Stark shift of formaldoxime at 150 kV/cm

Treat formaldoxime (SMILES C=NO), with the dihedral C–N–O–H near 180°, as a rigid rotor with principal axes a, b and c, ignoring nuclear spin and any torsion or inversion (whose tunnelling can average away a component of a real dipole). Its calculated dipole (B3LYP/def2-SVPD) is 0.22 D along the a axis and 0.17 D along the b axis. With no angular momentum about the field, a state is a function of the field's direction n = (x, y, z) in the frame (a, b, c). In GHz, with its rounded rotational constants, a coupling of 0.5034 per D·kV/cm and L = −i n×∇ on the unit sphere,

H = 70.8 L_x² + 11.8 L_y² + 10.1 L_z² − 16.6x − 12.8y.

Bound its lowest eigenvalue E, and how well 150 kV/cm orients the dipole. All claims are about this model, not about experiment.

Bounds, including derived ones and any figure marked "at least", are rounded outwards (lower ones down, upper ones up), and the field term's minimum is rounded down. Gaps and percentages come from the printed bounds.

The field term alone gives E ≥ −20.9619. To use the kinetic energy, take Barta's bound E ≥ min Hψ/ψ with ψ = exp(k·n). The linear part of this local energy is (21.9k_x − 16.6)x + (80.9k_y − 12.8)y, when k_z = 0, and the rest is −70.8(n×k)_x² − 11.8(n×k)_y² − 10.1(n×k)_z². Cancelling the linear part, with k ≈ (0.758, 0.158, 0), proves E ≥ −8.56. The better choice k = (0.55, 0.14, 0) has

Hψ/ψ ≈ −4.555x − 1.474y − 0.198x² + 1.555xy − 3.055y² − 4.957z².

Add 4.96(x² + y² + z² − 1), which is zero, and complete the squares:

4.762(x + 0.1633y − 0.4783)² + 1.778(y − 0.2053)² + 0.00282z² − 6.124.

Done in exact fractions, this gives E ≥ −6.13.

From above, k = (0.66, 0.15, 0) has |⟨n⟩| = coth 2|k| − 1/(2|k|) = 0.404231, with |k| = 0.676831, and energy (0.404231/0.676831)(10.95·0.66² + 40.45·0.15² − 16.6·0.66 − 12.8·0.15). Hence E ≤ −4.297.

For a convergent ladder, keep the spherical harmonics up to J, and within the rest replace the field term by its minimum, about −20.9619. That lowers H and leaves only shell J + 1 coupled; higher shells lie above 10.1(J + 2)(J + 3) − 20.9619. At J = 0 the coupled levels solve E = −16.6²/[3(0.94 − E)] − 12.8²/[3(59.94 − E)], the rest of shell 1 lies at 61.64, and the bound is the least of all these.

J | lower | Ritz (upper) | gap/|E| | time
0 | −9.6 | 0 | 222% | 5 ms
1 | −4.39 | −4.16 | 5.3% | 5 ms
2 | −4.3284 | −4.3268 | 0.037% | 5 ms
3 | −4.3281269 | −4.3281238 | 7.2×10⁻⁵% | 6 ms
4 | −4.3281267 | −4.3281266 | 2.3×10⁻⁶% | 7 ms

So the exponentials miss E by 42% from below and 0.72% from above, and the ladder passes them at J = 1 and J = 2. Second-order perturbation theory, −(16.6²/21.9 + 12.8²/80.9)/3 = −4.869, is too low by at least 0.54. Harmonic libration about the field, with quanta 20.58 and 37.64, gives half their sum less 20.9619, or 8.148, too high by at least 12. Taken alone, the dipole along a gives [−3.7383, −3.7382] and the dipole along b gives [−0.67181, −0.67180]; their sum is too low by at least 0.081.

E is concave in the field, and its slope against the relative field is −√(16.6² + 12.8²)⟨cos⟩, for the angle between dipole and field. At 148.5 and 151.5 kV/cm it is at least −4.25023 and −4.40654, against at most −4.32812 midway. So (−4.25023 + 4.32812)/0.01 ≤ √(16.6² + 12.8²)⟨cos⟩ ≤ (−4.32812 + 4.40654)/0.01, and for formaldoxime ⟨cos⟩ lies in [0.3715, 0.3742]. The last Ritz state has ⟨n⟩ = (0.4, 0.092, 0), uncertified, for a dipole along (0.792, 0.611, 0). The next eigenvalue of this H, 21.9 above E without a field, lies in [23.51433, 23.51434] by the last row's matrices, which is 27.8424 to 27.8425 above it.

Gaps and ratios use the printed bounds unless stated. Intermediate decimals and uncertified values are each rounded from full precision. The comparisons with E use the table's best bounds, which are tighter than the worked exponentials'.